Flux 0 or π in the extended Hubbard model on the diamond chain

Spin-½ electrons move on an infinite one-dimensional lattice with sites A, B and C in each cell. Each cell's bonds, with the far end's cell offset in brackets, are A–B, A–C, B–A(1), C–A(1). Coordination numbers are 4 for A, and 2 for B and C.

  H = Σ_bonds [−t T_ij + V n_i n_j] + Σ_sites U d_i,

with T_ij = Σ_σ (c†_iσ c_jσ + h.c.), n_i = n_i↑ + n_i↓ and d_i = n_i↑ n_i↓. Here t = 1, V = −0.5 and U = 2. In a second model t has the opposite sign on C–A(1), in every cell. Which has the lower ground-state energy per site e, at n = 1/3, 2/3, 1, 4/3 and 5/3 electrons per site?

Bounds are rounded outwards (lower ones down, upper ones up), and a tiny safety margin can shift even round values. Gaps come from the printed numbers.

Only the product of signs around a ring matters. The mean diagonal element of the k-th power of the matrix −t_ij sums closed walks of k steps. For k = 2 to 6 it is 8/3, 0, 16, 0 and 320/3 in the first model, and 8/3, 0, 32/3, 0 and 128/3 in the second, so rings of four sites tell them apart.

Lower bounds come from Anderson's argument. In a symmetry-averaged state equivalent terms have equal means, so one cell of H − μ Σ n_i has the same mean as any cluster operator h with the same total coefficient for each type of term. That mean is at least the lowest level of h over all particle numbers. The equivalent sites are B ~ C. In the second model the symmetries may change signs of c, so within a type a hopping on a reversed bond counts with a minus sign. The coefficients are optimized on the sites A0 B0 C0 A1, and then on A0 B0 C0 A1 B1 C1 A2, there with T_ij and S_i·S_j allowed on further pairs (S_i the spin at i), in 4 s a point. Sites are named by position, so B1 is site B of cell 1. Upper bounds are from matrix-product states of bond dimension up to 56. The gap between the two is given relative to the energy that the upper bound gains over uncorrelated sites, filled at random so as to minimize just the on-site terms.

For the first model at n = 1, with sites numbered from 1 as listed, the coefficients on four sites, at μ = −0.27, round to
  h = −4(T_12 + T_13 + T_24 + T_34)/4 + 2(d_1 + d_4)/2 + 4(d_2 + d_3)/2 − 2(n_1 n_2 + n_1 n_3 + n_2 n_4 + n_3 n_4)/4 + 0.27(n_1 + n_4)/2 + 0.54(n_2 + n_3)/2.
With 0, 1, 2, … electrons the lowest levels are about 0.00, −1.80, −3.58, −3.73, −4.089, −4.088, −3.86, −2.16, −0.38. The proved minimum gives e ≥ [−4.0893 − 0.27 × 3]/3 = −1.6331.

For the second, the coefficients on four sites, at μ = 1, round to
  h = −T_12 − T_13 − T_24 + T_34 + d_1 + d_4 + 2 d_2 + 2 d_3 − 0.5 n_1 n_2 − 0.5 n_1 n_3 − 0.5 n_2 n_4 − 0.5 n_3 n_4 − 0.5 n_1 − 0.5 n_4 − n_2 − n_3.
The levels are about 0.00, −2.19, −4.63, −6.72, −8.967, −8.72, −8.63, −8.19, −8.00. The proved minimum gives e ≥ [−8.9670 + 1 × 3]/3 = −1.9890.

The table's other lower bounds, including all those on 7 sites, come from separate certificates that are not shown. Unless stated otherwise, what follows uses the better lower bound in each row.
n | model | lower bound, 4 sites | lower bound, 7 sites | upper bound | uncorrelated sites | gap
1/3 | first | −0.9385 | −0.8919 | −0.8528 | −0.0741 | 5.0%
1/3 | second | −0.7247 | −0.7102 | −0.7098 | −0.0741 | 0.063%
2/3 | first | −1.4354 | −1.3428 | −1.2875 | −0.2963 | 5.6%
2/3 | second | −1.4217 | −1.3968 | −1.3952 | −0.2963 | 0.15%
1 | first | −1.6331 | −1.5347 | −1.4896 | −0.6667 | 5.5%
1 | second | −1.9890 | −1.5942 | −1.5920 | −0.6667 | 0.24%
4/3 | first | −1.6822 | −1.5322 | −1.4817 | −0.5185 | 5.2%
4/3 | second | −1.5768 | −1.5485 | −1.5437 | −0.5185 | 0.47%
5/3 | first | −1.3313 | −1.2948 | −1.2505 | −0.5185 | 6.1%
5/3 | second | −1.1341 | −1.1147 | −1.1142 | −0.5185 | 0.084%

The second energy minus the first lies, at
  n = 1/3: between −0.7102 + 0.8528 = 0.1426 and −0.7098 + 0.8919 = 0.1821, so the first model is lower.
  n = 2/3: between −1.3968 + 1.2875 = −0.1093 and −1.3952 + 1.3428 = −0.0524, so the second model is lower.
  n = 1: between −1.5942 + 1.4896 = −0.1046 and −1.5920 + 1.5347 = −0.0573, so the second model is lower.
  n = 4/3: between −1.5485 + 1.4817 = −0.0668 and −1.5437 + 1.5322 = −0.0115, so the second model is lower.
  n = 5/3: between −1.1147 + 1.2505 = 0.1358 and −1.1142 + 1.2948 = 0.1806, so the first model is lower.
The 4-site bounds already decide n = 1/3 and 5/3. By continuity the two energies cross between n = 1/3 and 2/3, and between n = 4/3 and 5/3.